Partition function of an Ising spin glass on a small-world ring

Spins σ = ±1 on sites a to m have H = −ΣJσσ′ over 26 bonds.
J = 1: ab, ac, cd, de, dk, eh, fg, gh, hi, hj, lm
J = −1: ae, am, bc, bf, bm, cg, dm, ef, eg, ei, hk, ij, il, jk, kl
Bound ln Z at kT = 2.

Bounds are rounded outwards (lower ones down, upper ones up), and the gaps between them come from the printed numbers.

As a trial state, keep only the tree ab, am, cd, cg, dk, dm, eg, fg, hj, il, jk, kl. Correlations multiply along it, with t = tanh(1/2) = 0.4621, so the other bonds' J⟨σσ⟩ are: ac via md, t³; ae via mdcg, −t⁵; bc via amd, −t⁴; bf via amdcg, t⁶; bm via a, t²; de via cg, t³; ef via g, t²; eh via gcdkj, −t⁶; ei via gcdkl, −t⁶; gh via cdkj, t⁵; hi via jkl, −t⁴; hk via j, t²; ij via lk, t³; lm via kd, t³. Gibbs–Bogoliubov adds (3t² + 4t³ − 2t⁴ − t⁶)/T to 13 ln 2 + 12 ln cosh(1/2), so ln Z ≥ 10.919. Retuning the tree's correlations gives 11.166, with fg moving most, to 0.72.

If a random tree contains each bond with probability ρ, then H is the mean of tree models with couplings J/ρ, and convexity bounds ln Z from above. With the three trees
ab, bc, bf, bm, de, dm, eg, gh, hj, hk, il, kl
ae, am, bf, cd, cg, de, dk, ef, ei, hi, hj, il
ac, ae, am, bm, cd, dk, eh, fg, gh, ij, jk, lm
equally likely, ln Z ≤ 13 ln 2 + (16/3) ln cosh(3/2) + (20/3) ln cosh(3/4) ≤ 15.296. Over all 803,097 spanning trees, ρ is the effective resistance: it runs from about 0.37 on eh to about 0.57 on lm. The unrounded values give 15.022.

Any n sites can hold Σρ ≤ n − 1, and within that limit the best ρ evens out |J|/ρ. The densest part is the whole graph, with Σ|J| = 26 for twelve tree bonds. So ln Z ≤ 13 ln 2 + 12 ln cosh(13/12) ≤ 14.995, whatever the signs.

Splitting Z by the relative signs of some spins merges them into one, which feels the sum of their fields. Each line bounds one branch's ln Z with its own best ρ, after any constant ΣJσσ′/T among the merged spins.
e = h: field −a + d − f + j − k; 1/2 + 12 ln 2 + 11 ln cosh(21/22) ≤ 13.214
e = −h: field −a + d − f − 2g − 2i − j + k; −1/2 + 12 ln 2 + 11 ln cosh(25/22) ≤ 13.772
e = h = c: field −b + 2d − f − g + j − k; 1/2 + 11 ln 2 + 3 ln cosh(1) + 7 ln cosh(13/14) ≤ 12.0895
e = h = −c: field −2a + b − f + g + j − k; 1/2 + 11 ln 2 + 5 ln cosh(1) + 5 ln cosh(9/10) ≤ 12.0927
e = −h = c: field −b + 2d − f − 3g − 2i − j + k; −1/2 + 11 ln 2 + ln cosh(3/2) + 8 ln cosh(9/8) + ln cosh(1) ≤ 12.6704
e = −h = −c: field −2a + b − f − g − 2i − j + k; −1/2 + 11 ln 2 + 7 ln cosh(15/14) + 3 ln cosh(1) ≤ 11.8505
e = h = c = f: field −2b + 2d + j − k; 10 ln 2 + 8 ln cosh(1) ≤ 10.402
e = h = c = −f: field 2d − 2g + j − k; 1 + 10 ln 2 + 4 ln cosh(1) + 3 ln cosh(5/6) + 2 ln cosh(3/4) ≤ 11.123
e = h = −c = f: field −2a + 2g + j − k; 10 ln 2 + 2 ln cosh(1) + 7 ln cosh(6/7) ≤ 10.107
e = h = −c = −f: field −2a + 2b + j − k; 1 + 10 ln 2 + 2 ln cosh(5/4) + ln cosh(1) + 5 ln cosh(9/10) ≤ 11.436
e = −h = c = f: field −2b + 2d − 2g − 2i − j + k; −1 + 10 ln 2 + 7 ln cosh(8/7) + 2 ln cosh(1) ≤ 10.625
e = −h = c = −f: field 2d − 4g − 2i − j + k; 10 ln 2 + ln cosh(2) + 4 ln cosh(9/8) + 2 ln cosh(1) + 2 ln cosh(3/4) ≤ 11.769
e = −h = −c = f: field −2a − 2i − j + k; −1 + 10 ln 2 + 8 ln cosh(1) ≤ 9.402
e = −h = −c = −f: field −2a + 2b − 2g − 2i − j + k; 10 ln 2 + 2 ln cosh(5/4) + 5 ln cosh(11/10) + 2 ln cosh(1) ≤ 11.631
The table sums Z over these branches and those of further splits, giving each its own retuned tree for the lower bound. The spins are picked greedily for the upper bound, in an untimed search. Gaps are relative to ln Z − 13 ln 2, which by enumeration is 2.864.
spins merged | ln Z ≥ | ln Z ≤ | gap | time
eh | 11.339 | 14.225 | 101% | 0.1 s
ehc | 11.417 | 13.611 | 77% | 0.2 s
ehcf | 11.484 | 13.148 | 58% | 0.4 s
ehcfj | 11.614 | 12.771 | 40% | 0.7 s
ehcfjm | 11.755 | 12.588 | 29% | 1 s
ehcfjmk | 11.813 | 12.218 | 14% | 2 s
ehcfjmka | 11.851 | 12.045 | 6.8% | 1 s

Of seven rings of 3 bonds, abc, egh, ehi and hij are frustrated; of 17 rings of 4 bonds, 11 are frustrated. Enumeration gives the levels −16 (×6), −14 (×22), −12 (×64), −10 (×184), … and ln Z = 11.875. Bethe's choice ρ = 1 gives 12.134, which the bounds already show to be too high. At other temperatures, without branching, ln Z is bounded as follows.
T | tree ≥ | exact | reweighted ≤
8 | 9.11 | 9.21 | 9.45
4 | 9.45 | 9.79 | 10.70
1 | 17.71 | 18.38 | 26.85
1/2 | 33.41 | 33.86 | 52.70